Seven protons and nine neutrons in the 0h11/2 shell with a schematic force: bounds on the lowest I = 2, T = 1 level

Seven protons and nine neutrons occupy one j = 11/2 orbit, a finite basis of 24 states. In MeV,
H = −3 n₀ + 3 n₁ + n₂ − n₃ − 2 n₅ − 3 n₆ + 3 n₇ − n₈ − 2 n₉ + 2 n₁₀ − 3 n₁₁,
where n_J counts the pairs of angular momentum J = 0, …, 11 (isospin 1 for even J, 0 for odd). Bound E, the lowest of the 154 levels with total spin I = 2 and isospin T = 1.

Bounds are rounded outwards (lower ones down, upper ones up), and the certificate's collected terms down. Gaps and percentages come from the printed numbers.

⟨H⟩ depends only on the mean n_J ≥ 0, so minimizing it under any conditions that every state obeys bounds E from below. There are 16·15/2 = 120 pairs, so E ≥ 120·(−3) = −360. Written as a sum over pairs, T² fixes Y = n₀ + n₂ + n₄ + n₆ + n₈ + n₁₀ at T(T + 1)/2 + 3·16·14/8 = 85. Likewise I² fixes X = 2 n₁ + 6 n₂ + 12 n₃ + 20 n₄ + 30 n₅ + 42 n₆ + 56 n₇ + 72 n₈ + 90 n₉ + 110 n₁₀ + 132 n₁₁ at I(I + 1) + 16·14·j(j + 1) = 6 + 8008 = 8014. These sum rules still give −360.00, at n₀ = 88/21, n₆ ≈ 80.81 and n₁₁ = 35.

The square of the rank-k multipole operator (k = 2, …, 11) can't be negative. Recoupled into pairs, it is G_k = 16 + 2 Σ R_k(J) n_J ≥ 0, with R_k(J) = −12(−1)^J{11/2 11/2 J; 11/2 11/2 k} (a 6j symbol). The isovector one (k ≥ 1) is G′_k = 48 + 2 (Σ_(J even) − 3 Σ_(J odd)) R_k(J) n_J ≥ 0. The eight holes form pairs too. In a channel of w = 2J + 1 (singlet) or 3(2J + 1) (triplet) states, reordering the operators counts h_J = n_J + w(1 − 2·16/24) ≥ 0 of them, so n₀ ≥ 1, n₁ ≥ 1, n₂ ≥ 5, n₃ ≥ 7/3, n₄ ≥ 9, n₅ ≥ 11/3, n₆ ≥ 13, n₇ ≥ 5, n₈ ≥ 17, n₉ ≥ 19/3, n₁₀ ≥ 21 and n₁₁ ≥ 23/3. The SO(5) quasi-spin Casimir gives n₀ = [(16 − v)(14 − v)/4 + t(t + 1) − 2]/12 at seniority v and reduced isospin t. State counting allows (v, t) = (2, 1), (4, 2), (4, 1), (6, 2) and (6, 1), with n₀ = 7/2, 17/6, 5/2, 2 and 5/3, and two more, down to 1, so n₀ ≤ 7/2.

Of these 34 inequalities the minimum violates 18. Each step imposes the violated one that raises the bound most. Only the closest runners-up are named, and bounds come from the unrounded minima.
1. G₉ = 16 − (646646 n₀ − 167314 n₁ − 260338 n₂ + 253878 n₃ + 35853 n₄ − 249375 n₅ + 250705 n₆ − 144179 n₇ + 53767 n₈ − 12973 n₉ + 1859 n₁₀ − 121 n₁₁)/323323 is −55.0 there. Imposing G₉ ≥ 0 gives E ≥ −224.98, at n₅ ≈ 18.81, n₆ ≈ 26.90, n₈ ≈ 58.10 and n₁₁ ≈ 16.19. In its place, G′₁ (which was −205) would give −231.80, n₁₀ ≥ 21 would give −255.00 and G′₂ (which was −112) would give −292.42.
2. Imposing n₁₀ ≥ 21 gives E ≥ −179.97, at n₅ ≈ 23.33, n₆ ≈ 38.15, n₈ ≈ 25.85, n₁₀ = 21 and n₁₁ ≈ 11.67. In its place, G₈ (which was −33) would give −192.26, n₇ ≥ 5 would give −196.94 and G′₂ (which was −83) would give −201.21.
3. Imposing n₇ ≥ 5 gives E ≥ −151.92, at n₅ ≈ 19.83, n₆ ≈ 37.37, n₇ = 5, n₈ ≈ 26.63, n₁₀ = 21 and n₁₁ ≈ 10.17. In its place, G₈ (which was −26) would give −154.36.
4. G₈ = 16 + (92378 n₀ − 646 n₁ − 47158 n₂ + 4522 n₃ + 36499 n₄ − 15485 n₅ − 25365 n₆ + 36411 n₇ − 22287 n₈ + 7681 n₉ − 1463 n₁₀ + 121 n₁₁)/46189 is −20.7 there. Imposing G₈ ≥ 0 gives E ≥ −131.42, at n₄ ≈ 14.47, n₅ ≈ 14.17, n₆ ≈ 31.53, n₇ = 5, n₈ ≈ 18.00, n₁₀ = 21 and n₁₁ ≈ 15.83. In its place, G₅ (which was −15) would give −131.48.
5. Imposing n₃ ≥ 7/3 gives E ≥ −119.65, at n₃ = 7/3, n₄ ≈ 13.77, n₅ ≈ 13.09, n₆ ≈ 27.09, n₇ = 5, n₈ ≈ 23.14, n₁₀ = 21 and n₁₁ ≈ 14.58. In its place, n₉ ≥ 19/3 would give −124.70.
6. G′₂ = 48 + (10010 n₀ − 27510 n₁ + 7562 n₂ − 15990 n₃ + 2690 n₄ + 210 n₅ − 2590 n₆ + 13314 n₇ − 5110 n₈ + 12090 n₉ − 550 n₁₀ − 18150 n₁₁)/5005 is −31.0 there. Imposing G′₂ ≥ 0 gives E ≥ −112.70, at n₃ = 7/3, n₄ ≈ 12.44, n₅ ≈ 11.56, n₆ ≈ 25.45, n₇ = 5, n₈ ≈ 26.11, n₉ ≈ 6.54, n₁₀ = 21 and n₁₁ ≈ 9.57. In its place, n₉ ≥ 19/3 would give −112.92.
7. Imposing n₁ ≥ 1 gives E ≥ −105.70, at n₁ = 1, n₃ = 7/3, n₄ ≈ 11.90, n₅ ≈ 10.25, n₆ ≈ 24.68, n₇ = 5, n₈ ≈ 27.42, n₉ ≈ 7.85, n₁₀ = 21 and n₁₁ ≈ 8.57. In its place, n₂ ≥ 5 would give −110.72.
8. Imposing n₂ ≥ 5 gives E ≥ −103.72, at n₁ = 1, n₂ = 5, n₃ = 7/3, n₄ ≈ 12.91, n₅ ≈ 5.72, n₆ ≈ 27.03, n₇ = 5, n₈ ≈ 19.06, n₉ ≈ 8.05, n₁₀ = 21 and n₁₁ ≈ 12.90. In its place, G₂ (which was −17) would give −104.07.
9. G′₁ = 48 − (286 n₀ − 834 n₁ + 262 n₂ − 714 n₃ + 206 n₄ − 498 n₅ + 118 n₆ − 186 n₇ − 2 n₈ + 222 n₉ − 154 n₁₀ + 726 n₁₁)/143 is −13 there. Imposing G′₁ ≥ 0 gives E ≥ −102.63, at n₀ ≈ 1.51, n₁ = 1, n₂ = 5, n₃ = 7/3, n₄ ≈ 10.27, n₅ ≈ 7.17, n₆ ≈ 24.02, n₇ = 5, n₈ ≈ 23.19, n₉ ≈ 7.34, n₁₀ = 21 and n₁₁ ≈ 12.15. In its place, n₀ ≥ 1 would give −103.00.
Now all 34 hold. For a certificate, subtract the conditions with rounded multipliers, collect terms, and give all 120 pairs the lowest coefficient:
H ≥ H − 2.331 G₉ − 1.138 h₁₀ − 3.58 h₇ − 1.258 G₈ − 4.882 h₃ − 0.1886 G′₂ − 6.524 h₁ − 1.236 h₂ − 0.08288 G′₁ − 3.129 (Y − 85) − 0.01739 (X − 8014)
≥ 400.76675 − 4.19444 n₀ − 4.19417 n₁ − 4.19497 n₂ − 4.19479 n₃ − 4.19438 n₄ − 4.19437 n₅ − 4.19510 n₆ − 4.19450 n₇ − 4.19505 n₈ − 4.19475 n₉ − 4.19519 n₁₀ − 4.19494 n₁₁
≥ 400.76675 − 120·4.19519 ≥ −102.66. The unrounded certificate, which isn't printed, proves the stronger −102.63.
Leaving out one group at a time, the linear program falls to −126.32 without the hole pairs, to −106.47 without the odd-rank G_k, to −106.12 without the even-rank G_k and to −104.32 without the G′_k, and can spare seniority.

Trial states in this sector bound E from above. One of greatest G₂, with n_J ≈ 1.72, 1.86, 9.02, 3.70, 12.87, 4.86, 15.74, 5.52, 18.35, 7.13, 27.29, 11.92, gives E ≤ −48.43. The best I = 2, T = 1 vector in 8,062 determinants (5 s), with n_J ≈ 1.15, 1.08, 5.69, 2.89, 12.14, 5.77, 20.63, 6.49, 22.01, 7.99, 23.38, 10.77, gives E ≤ −74.91. The best vector's excess of 27.75 MeV over −102.66 comes from the certificate's terms (multiplier times value in the unrounded state), led by 2.331·3.11 for G₉ (26%), 3.58·1.49 for h₇ (19%), 1.258·4.21 for G₈ (19%), 4.882·0.561 for h₃ (10%) and 1.138·2.38 for h₁₀ (10%).

For O of the form a†a†a† (T1) or a†a†a (T2), the three-body terms of O†O + OO† ≥ 0 cancel, which leaves 61 matrix conditions on the n_J, of size ≤ 12. Step 9 violates 18, above all T2 at rank 15/2 and isospin 1/2. That one implies 82 n₀ − 50 n₁ − 8 n₂ + 8 n₃ + 41 n₄ − 15 n₅ − 22 n₆ + 61 n₇ − 17 n₈ + 39 n₉ + 3 n₁₀ − 19 n₁₁ ≥ 0, where step 9 has −133, and this cut alone gives −99.48. With all 61, a minimum (uncertified) has n_J ≈ 1.02, 1.00, 5.07, 2.47, 12.03, 6.42, 22.81, 6.10, 21.34, 7.82, 22.74, 11.19.
conditions | E ≥ | gap | time
sum rules | −360.00 | 1258% | <1 ms
linear program | −102.63 | 122% | 8 ms
+ T1 | −102.63 | 122% | 40 ms
+ T2 | −85.51 | 47% | 0.1 s
Gaps to the upper bound are shares of the 22.66 MeV of binding below −52.25, the mean energy of all T = 1 states. So −85.51 ≤ E ≤ −74.91 MeV, with the lower bound from the T2 row, whose own certificate isn't printed.

For 16 nucleons and I = 2, each isospin has its own value of Y, and so its own two lower bounds and upper bound:
T | levels | linear program | + T1, T2 | E ≤
0 | 107 | −105.76 | −86.08 | −80.74
1 | 154 | −102.63 | −85.51 | −74.91
2 | 94 | −96.28 | −80.10 | −68.51
3 | 19 | −84.60 | −71.25 | −60.46
4 | 3 | −60.29 | −56.17 | −53.77
The best trial state has T = 0, but these figures don't exclude T = 1 as the lowest.